Temple's inequality by Wick ordering in three dimensions

(a) A particle in three dimensions has H = −∇² + V with V = x⁴/5 + x²y²/10 + y²z²/5 + y² + z² (ħ²/2m = 1). E₀ is its lowest energy. Enclose E₀ from the mean and variance of H in a Gaussian.
(b) As in (a), with V = x⁴/5 + x²y²/10 + y²z² + y² + z².
(c) As in (a), with V = x⁴/5 + x²y²/10 + 2y²z² + y² + z².

Bounds are rounded outwards (lower ones down, upper ones up), and energy variances are rounded up. Gaps and percentages come from the rounded numbers as printed.

(a) The ground state is unchanged by every reversal of coordinates that keeps V; let E₁ be the next such level. With V₀ = x² + y² + z²,
  V − V₀ = (1/5)(x² − 5/2)² + x²y²/10 + y²z²/5 − 5/4
V₀'s first such excited state is the one that grows as x² times its Gaussian, at 1 + 1 + 1 + 2 + 2 = 7, so E₁ ≥ 7 − 5/4 = 23/4 = ρ. If E₁ ≥ ρ, then (H − E₀)(H − ρ) ≥ 0, so a state of mean energy η < ρ and variance σ² gives Temple's bounds η − σ²/(ρ − η) ≤ E₀ ≤ η.

If a Gaussian φ² gives x the variance α, the Wick powers :x²: = x² − α, :x³: = x³ − 3αx and :x⁴: = x⁴ − 6αx² + 3α² are orthogonal, with ⟨(:xⁿ:)²⟩ = n!αⁿ. Mixed powers are their products. In them, the constant term of Hφ/φ is η and the rest gives σ².

Take φ = e^(−x²/2 − y²/2 − z²/2), with variances (1/2, 1/2, 1/2). Then
  Hφ/φ = x⁴/5 + x²y²/10 + y²z²/5 − x² + 3
    = (1/5):x⁴: + (1/10):x²y²: + (1/5):y²z²: − (7/20):x²: + (3/20):y²: + (1/10):z²: + 109/40
  σ² = (1/5)²(3/2) + (1/10)²(1/4) + (1/5)²(1/4) + (7/20)²(1/2) + (3/20)²(1/2) + (1/10)²(1/2) ≤ 0.15
with 41% of that from :x²:. So η = 109/40 and E₀ ≥ 109/40 − 0.15/(23/4 − 109/40) = 12949/4840 > 2.675.

So 2.675 ≤ E₀ ≤ 2.725, a gap of 1.9% of the zero-point energy. Numerically (uncertified) E₀ ≈ 2.6954. On the same scale the lower bound misses it by 0.76%, and the upper by 1.1%.

(b) With V₀ = x² + y² + z²,
  V − V₀ = (1/5)(x² − 5/2)² + x²y²/10 + y²z² − 5/4
V₀'s first such excited state is the one that grows as x² times its Gaussian, at 1 + 1 + 1 + 2 + 2 = 7, so E₁ ≥ 7 − 5/4 = 23/4 = ρ.

Take φ = e^(−x²/2 − y²/2 − z²/2), with variances (1/2, 1/2, 1/2). Then
  Hφ/φ = x⁴/5 + x²y²/10 + y²z² − x² + 3
    = (1/5):x⁴: + (1/10):x²y²: + :y²z²: − (7/20):x²: + (11/20):y²: + (1/2):z²: + 117/40
  σ² = (1/5)²(3/2) + (1/10)²(1/4) + (1/4) + (7/20)²(1/2) + (11/20)²(1/2) + (1/2)²(1/2) ≤ 0.65
with 38% of that from :y²z²:. So η = 117/40 and E₀ ≥ 117/40 − 0.65/(23/4 − 117/40) = 12181/4520 > 2.694.

Take φ = e^(−x²/2 − 5y²/8 − 5z²/8), with variances (1/2, 2/5, 2/5). Then
  Hφ/φ = x⁴/5 + x²y²/10 + y²z² − x² − 9y²/16 − 9z²/16 + 7/2
    = (1/5):x⁴: + (1/10):x²y²: + :y²z²: − (9/25):x²: − (9/80):y²: − (13/80):z²: + 72/25
  σ² = (1/5)²(3/2) + (1/10)²(4/25) + (64/625) + (9/25)²(1/2) + (9/80)²(8/25) + (13/80)²(8/25) ≤ 0.242
with 42% of that from :y²z²:. So η = 72/25 and E₀ ≥ 72/25 − 0.242/(23/4 − 72/25) = 20059/7175 > 2.795.

So 2.795 ≤ E₀ ≤ 2.880, a gap of 3.0% of the zero-point energy. Numerically (uncertified) E₀ ≈ 2.8416. On the same scale the lower bounds 2.694 and 2.795 miss it by 5.2% and 1.6%, and the upper bounds 2.925 and 2.880 by 2.9% and 1.4%.

(c) With V₀ = x² + y² + z²,
  V − V₀ = (1/5)(x² − 5/2)² + x²y²/10 + 2y²z² − 5/4
V₀'s first such excited state is the one that grows as x² times its Gaussian, at 1 + 1 + 1 + 2 + 2 = 7, so E₁ ≥ 7 − 5/4 = 23/4 = ρ.

Take φ = e^(−x²/2 − y² − z²/2), with variances (1/2, 1/4, 1/2). Then
  Hφ/φ = x⁴/5 + x²y²/10 + 2y²z² − x² − 3y² + 4
    = (1/5):x⁴: + (1/10):x²y²: + 2:y²z²: − (3/8):x²: − (39/20):y²: + (1/2):z²: + 253/80
  σ² = (1/5)²(3/2) + (1/10)²(1/16) + 2²(1/16) + (3/8)²(1/2) + (39/20)²(1/8) + (1/2)²(1/2) ≤ 0.982
with 48% of that from :y²:. So η = 253/80 and E₀ ≥ 253/80 − 0.982/(23/4 − 253/80) > 2.782.

Take φ = e^(−x²/2 − 2y²/3 − 2z²/3), with variances (1/2, 3/8, 3/8). Then
  Hφ/φ = x⁴/5 + x²y²/10 + 2y²z² − x² − 7y²/9 − 7z²/9 + 11/3
    = (1/5):x⁴: + (1/10):x²y²: + 2:y²z²: − (29/80):x²: + (1/45):y²: − (1/36):z²: + 91/30
  σ² = (1/5)²(3/2) + (1/10)²(9/64) + 2²(81/1024) + (29/80)²(1/2) + (1/45)²(9/32) + (1/36)²(9/32) ≤ 0.444
with 71% of that from :y²z²:. So η = 91/30 and E₀ ≥ 91/30 − 0.444/(23/4 − 91/30) = 70169/24450 > 2.869.

So 2.869 ≤ E₀ ≤ 3.034, a gap of 5.5% of the zero-point energy. Numerically (uncertified) E₀ ≈ 2.9832. On the same scale the lower bounds 2.782 and 2.869 miss it by 6.7% and 3.8%, and the upper bounds 3.163 and 3.034 by 6.0% and 1.7%.